Intermediate Hamiltonians for the cubic soft-core Coulomb potential in two dimensions

In the continuum in two dimensions, H = −½∇² + V(r) in atomic units, with V(r) = −1/(r³ + 125)^(1/3). Bound the lowest level E with |m| = 1 and with |m| = 2, by splitting off a solvable Coulomb Hamiltonian H₀ and projecting the rest on N functions. Errors, in brackets, are relative to the binding energy.

Bounds are rounded outwards (lower ones down, upper ones up), and the Sturmians' κ and Z in the safe direction. Errors come from the printed numbers.

Write H = H₀ + W with W > 0. By Cauchy–Schwarz, W ≥ Σ|i⟩(B⁻¹)ᵢⱼ⟨j| for any N functions, where Bᵢⱼ = ⟨i|1/W|j⟩. Bazley takes H₀'s lowest eigenstates, so the levels are bounded below by those of an N×N matrix, but capped at the first level of H₀ that is left out. Ritz's upper bound uses ⟨i|W|j⟩ in place of B⁻¹. Integrals and eigenvalues are enclosed in interval arithmetic, and errors are measured from the middle of a validated node count's interval. The tables give that matrix's lowest eigenvalue, the cap, and the resulting bounds.

For |m| = 1, −0.097980259 < E < −0.097980258, and the next level is between −0.04909 and −0.04908. The base potential −1.05/r leaves W = 1.05/r − 1/(125 + r³)^(1/3). H₀'s levels begin −0.245, −0.0882 and −0.045, and its first two reduced radial functions are r^(3/2) e^(−7r/10) and (1 − 7r/25)r^(3/2) e^(−21r/50). In the first, ⟨1/W⟩ ≈ 7.95182, whose inverse 0.125757 replaces ⟨W⟩ ≈ 0.304789. For N = 2, with normalized functions, B ≈ [[7.95182, −9.27439], [−9.27439, 91.0926]] and B⁻¹ ≈ [[0.142703, 0.0145290], [0.0145290, 0.0124571]].
N | matrix's lowest | cap | lower | Ritz | lower, next level
1 | −0.11924 | −0.0882 | −0.1193 (22%) | 0.060 (161%) | −0.0882 (80%)
2 | −0.108702 | −0.045 | −0.1088 (11%) | −0.0955 (2.5%) | −0.0694 (41%)
3 | −0.10648 | −49/1800 | −0.1065 (8.7%) | −0.0960 (2.0%) | −0.0644 (31%)
4 | −0.10563 | −441/24200 | −0.1057 (7.9%) | −0.0962 (1.8%) | −0.0623 (27%)
6 | −0.10498 | −0.0098 | −0.1050 (7.2%) | −0.0963 (1.7%) | −0.0607 (24%)

The deeper base −3.3/r, tuned for N = 6, has the levels −2.42, −0.8712 and −1089/2450. In its lowest state, ⟨1/W⟩ ≈ 0.295948, whose inverse 3.37897 replaces ⟨W⟩ ≈ 4.64073. For N = 2, with normalized functions, B ≈ [[0.2959479, −0.1210936], [−0.1210936, 1.000734]] and B⁻¹ ≈ [[3.55499, 0.430170], [0.430170, 1.05132]].
N | matrix's lowest | cap | lower | Ritz | lower, next level
1 | 0.959 | −0.8712 | −0.872 (790%) | 2.23 (2380%) | −0.872 (1680%)
2 | 0.0149 | −1089/2450 | −0.445 (354%) | 0.078 (180%) | −0.445 (807%)
3 | −0.08909 | −121/450 | −0.269 (175%) | −0.0827 (16%) | −0.269 (448%)
4 | −0.0979023 | −0.18 | −0.1800 (84%) | −0.09770 (0.29%) | −0.180 (267%)
6 | −0.0980186 | −0.0968 | −0.098019 (0.040%) | −0.097941 (0.040%) | −0.0968 (97%)
The cap sets the lower bound on E at N = 1, 2, 3 and 4.

Bound Coulomb states are not complete, but the Sturmians Sₙ, which are r^(3/2) e^(−κr) times Laguerre polynomials orthonormal in the weight 1/r, are. With a base −Z/r, they make H₀ + ½κ² diagonal, with entries κ(n + 1.5) − Z for n = 0, 1, …. Projecting W on Sₙ/r then proves E ≥ −½κ² if that diagonal plus B⁻¹ is positive, and no omitted entry is negative. Any Z ≥ 1 keeps W positive, and Z is taken about as large as the omitted entries allow. The Ritz column uses its own κ, at which −½κ² is its result. For N = 1, κ = 0.4446 and Z = 1.1 give the entries −0.4331 and 0.0115, and B⁻¹ ≈ 0.433240 lifts the first to 0.00014. For N = 2, κ = 0.44283 and Z = 1.54 give the entries −0.875755, −0.432925 and 0.009905. Then B ≈ [[1.0764863, −0.25609307], [−0.25609307, 1.3067361]], and the sum [[0.09862144, 0.1909575], [0.1909575, 0.3697642]] has determinant 1.9×10⁻⁶.
N | κ | Z | lower | Sturmian Ritz | time
1 | 0.4446 | 1.1 | −0.09884 (0.88%) | −0.0792 (19%) | 0.2 s
2 | 0.44283 | 1.54 | −0.098050 (0.071%) | −0.09770 (0.29%) | 0.3 s
3 | 0.442691 | 1.99 | −0.0979877 (0.0076%) | −0.09787 (0.11%) | 0.5 s
4 | 0.4426766 | 2.4 | −0.0979813 (0.0011%) | −0.097963 (0.018%) | 0.9 s
6 | 0.44267455 | 3.3 | −0.09798038 (0.00012%) | −0.09797978 (0.00049%) | 1.4 s
From below, three Sturmians beat the best result with six bound states.

For |m| = 2, −0.061619456 < E < −0.061619455, and the next level is between −0.03401 and −0.03400. With the base −1.05/r, H₀'s levels begin −0.0882, −0.045 and −49/1800, and its first two reduced radial functions are r^(5/2) e^(−21r/50) and (1 − 3r/25)r^(5/2) e^(−3r/10). In the first, ⟨1/W⟩ ≈ 61.1950, whose inverse 0.0163412 replaces ⟨W⟩ ≈ 0.0440297. For N = 2, with normalized functions, B ≈ [[61.1950, −50.6331], [−50.6331, 261.048]] and B⁻¹ ≈ [[0.0194650, 0.00377546], [0.00377546, 0.00456300]].
N | matrix's lowest | cap | lower | Ritz | lower, next level
1 | −0.07186 | −0.045 | −0.0719 (17%) | −0.0441 (28%) | −0.0450 (32%)
2 | −0.06923 | −49/1800 | −0.0693 (12%) | −0.0584 (5.2%) | −0.0400 (18%)
3 | −0.06826 | −441/24200 | −0.0683 (11%) | −0.0593 (3.8%) | −0.0392 (15%)
4 | −0.06779 | −441/33800 | −0.0678 (10%) | −0.0596 (3.3%) | −0.0388 (14%)
6 | −0.06736 | −441/57800 | −0.0674 (9.4%) | −0.0599 (2.8%) | −0.0384 (13%)

The deeper base −2.9/r, tuned for N = 6, has the levels −0.6728, −841/2450 and −841/4050. In its lowest state, ⟨1/W⟩ ≈ 1.101902, whose inverse 0.907522 replaces ⟨W⟩ ≈ 1.15652. For N = 2, with normalized functions, B ≈ [[1.101902, −0.4523099], [−0.4523099, 2.782874]] and B⁻¹ ≈ [[0.972397, 0.158047], [0.158047, 0.385029]].
N | matrix's lowest | cap | lower | Ritz | lower, next level
1 | 0.2347 | −841/2450 | −0.344 (458%) | 0.484 (885%) | −0.344 (912%)
2 | −0.03328 | −841/4050 | −0.208 (238%) | −0.0148 (76%) | −0.208 (512%)
3 | −0.06021 | −841/6050 | −0.1391 (126%) | −0.0591 (4.1%) | −0.140 (312%)
4 | −0.06161298 | −841/8450 | −0.0996 (62%) | −0.061592 (0.045%) | −0.0996 (193%)
6 | −0.06162139 | −841/14450 | −0.0616214 (0.0032%) | −0.0616165 (0.0048%) | −0.0583 (71%)
The cap sets the lower bound on E at N = 1, 2, 3 and 4.

With Sturmians, the entries are κ(n + 2.5) − Z. For N = 1, κ = 0.35155 and Z = 1.23 give the entries −0.351125 and 0.000425, and B⁻¹ ≈ 0.3511325 lifts the first to 7.5×10⁻⁶. For N = 2, κ = 0.35108 and Z = 1.57 give the entries −0.6923, −0.34122 and 0.00986. Then B ≈ [[1.4151063, −0.20825544], [−0.20825544, 1.4529118]], and the sum [[0.0295884, 0.103473], [0.103473, 0.361884]] has determinant 9.1×10⁻⁷.
N | κ | Z | lower | Sturmian Ritz | time
1 | 0.35155 | 1.23 | −0.06180 (0.29%) | −0.0574 (6.8%) | 0.2 s
2 | 0.35108 | 1.57 | −0.0616286 (0.015%) | −0.06146 (0.26%) | 0.4 s
3 | 0.3510601 | 1.93 | −0.0616216 (0.0035%) | −0.0616124 (0.011%) | 0.7 s
4 | 0.3510575 | 2.2 | −0.0616207 (0.0020%) | −0.0616160 (0.0056%) | 1 s
6 | 0.35105443 | 2.9 | −0.06161961 (0.00025%) | −0.0616181 (0.0022%) | 1.6 s
From below, four Sturmians beat the best result with six bound states.